Contact forces on a line: energy bounds for ABCD with masses 4 : 6 : 1 : 6

Particles on a continuous line, at zero total momentum, have H = Σpᵢ²/2mᵢ − Σgᵢⱼ δ(xᵢ − xⱼ), with ħ = 1, masses m_A = 4, m_B = 6, m_C = 1 and m_D = 6, and couplings g_AB = 2, g_AC = −1, g_AD = 2, g_BC = 4, g_BD = 1 and g_CD = 4. Bound the bottom E of the spectrum of ABCD, and test its stability.

Bounds given as decimals are rounded outwards (lower ones down, upper ones up), and decimal values of ε down. Percentages come from the printed numbers.

Pairs. If the kinetic energy is shared out as Σaᵢⱼpᵢⱼ², with pᵢⱼ conjugate to xᵢ − xⱼ, each attractive pair contributes at least −g²/4a. With μ the reduced mass, the naive a = 1/(6μ) drops the pairs' overall motion, and Hall and Post's a = (mᵢ + mⱼ)/(2μΣm) does not. Their optimized version also mixes spectators' momenta into each pᵢⱼ (particles are numbered alphabetically). Percentages are gaps to the best upper bound, relative to its size.
The attractive pairs AB, AD, BC, BD and CD get a = (5/72, 5/72, 7/36, 1/18, 7/36) and E ≥ −72/5 − 72/5 − 144/7 − 9/2 − 144/7 = −5211/70 (130%), or a = (25/204, 25/204, 49/204, 2/17, 49/204) and E ≥ −204/25 − 204/25 − 816/49 − 17/8 − 816/49 ≥ −51.76 (60%). With p₁₂ = (p₁ − p₂)/2 − (3/14)p₃ − (1/14)p₄, p₁₄ = (p₁ − p₄)/2 − (1/14)p₂ − (3/14)p₃, p₂₃ = (p₂ − p₃)/2 + (15/46)p₁ + (11/46)p₄, p₂₄ = (p₂ − p₄)/2 and p₃₄ = (p₃ − p₄)/2 − (15/46)p₁ − (11/46)p₂, the shares can be a = (0.13375, 0.13375, 0.35685, 0.068962, 0.35685), rounded down, and E ≥ −41.00 (27%).

Orderings. Cut space into the orderings of the particles, and split each contact's g into shares y and y′ for the two orderings that meet there. In one ordering, give the particles numbers u that step up by y from left to right. Completing the squares |∂ᵢΨ + 2mᵢuᵢΨ|², with Σmu shifted to 0, absorbs those shares and leaves the energy ε = −2[Σmu² − (Σmu)²/Σm], so E ≥ min ε. One choice is y = g/2. Another is Barta's, 2mᵢuᵢ = −∂ᵢ ln ψ for ψ = exp(−Σκᵢⱼ|xᵢ − xⱼ|) with κ = μg, and then ε is ψ's local energy. Mirror images are counted together.
Here κ = 24/5 (AB), −4/5 (AC), 24/5 (AD), 24/7 (BC), 3 (BD) and 24/7 (CD).
ordering | ε for y = g/2 | 2mu from ψ | its ε
ABCD | −2568/17 | −44/5, −57/35, −4/5, 393/35 | −20.73
ABDC | −395/17 | −44/5, −57/35, 153/35, 212/35 | −29.84
ACBD | −443/17 | −44/5, −268/35, 183/35, 393/35 | −51.79
ACDB | −443/17 | −44/5, −268/35, 183/35, 393/35 | −51.79
ADBC | −395/17 | −44/5, −57/35, 153/35, 212/35 | −29.84
ADCB | −2568/17 | −44/5, −57/35, −4/5, 393/35 | −20.73
BACD | −659/17 | −393/35, 4/5, −4/5, 393/35 | −21.42
BADC | −696/17 | −393/35, 4/5, 153/35, 212/35 | −30.53
BCAD | −659/17 | −393/35, 4/5, −4/5, 393/35 | −21.42
BDAC | −191/17 | −393/35, −183/35, 52/5, 212/35 | −44.65
CABD | −191/17 | −212/35, −52/5, 183/35, 393/35 | −44.65
CBAD | −696/17 | −212/35, −153/35, −4/5, 393/35 | −30.53
Halving is limited by ABCD, where u = (0, 1, 3, 5) and E ≥ −2[165 − 39²/17] = −2568/17 (367%). Barta's choice is limited by ACBD, and gives E ≥ −51.79 (60%).

Best shares. Maximizing min ε, with y + y′ ≥ g at each contact, is a convex problem, whose solution is rounded here. The last column compares its multipliers with the orderings' probabilities in the best one-term trial state, each rounded so that they add up to 1.
ordering | y | ε | probability
ABCD | 0.78, 0.56, 1.13 | −33.01 | 0.059 / 0.069
ABDC | 0.99, 0.5, 2.87 | −32.88 | 0.137 / 0.140
ACBD | −2.4, 3.44, 0.5 | −32.84 | 0.072 / 0.055
ACDB | −2.4, 3.44, 0.5 | −32.84 | 0.072 / 0.055
ADBC | 0.99, 0.5, 2.87 | −32.88 | 0.137 / 0.140
ADCB | 0.78, 0.56, 1.13 | −33.01 | 0.059 / 0.069
BACD | 1.22, −0.5, 1.6 | −32.71 | 0.042 / 0.051
BADC | 1.01, 0.53, 2.4 | −32.79 | 0.102 / 0.103
BCAD | 1.6, −0.5, 1.22 | −32.71 | 0.042 / 0.051
BDAC | 0.5, 1.47, 1.4 | −32.88 | 0.088 / 0.082
CABD | 1.4, 1.47, 0.5 | −32.88 | 0.088 / 0.082
CBAD | 2.4, 0.53, 1.01 | −32.79 | 0.102 / 0.103
So E ≥ −33.01, and with six decimals in y, E ≥ −32.85 (1.5%, 0.1 s).

Upper bounds. The state exp(−Σ c × gap between neighbours) is continuous if each rate c depends only on the two groups that the gap separates, and an ordering then has weight Π1/c, as does its mirror image.
Barta's ψ has c = 44/5 (A|BCD), 393/35 (B|ACD), 212/35 (C|ABD), 393/35 (D|ABC), 73/7 (AB|CD), 576/35 (AC|BD) and 73/7 (AD|BC), and the weighted mean of its unrounded ε gives E ≤ −31.76. Rates (8.8, 12, 5.9, 12, 12, 15, 12) give −32.10, and a sum of six such terms gives −32.35 (5.8 s).

Result. The same method bounds the fragments, whose energies are the break-up thresholds. For the whole cluster, −32.85 ≤ E ≤ −32.35. The thresholds obey E(BCD) ≥ −21.62, E(ABD) ≥ −14.51, E(BC) + E(AD) ≥ −11.66 and E(CD) + E(AB) ≥ −11.66, and the rest are no lower than the last, so ABCD is stable by at least 10.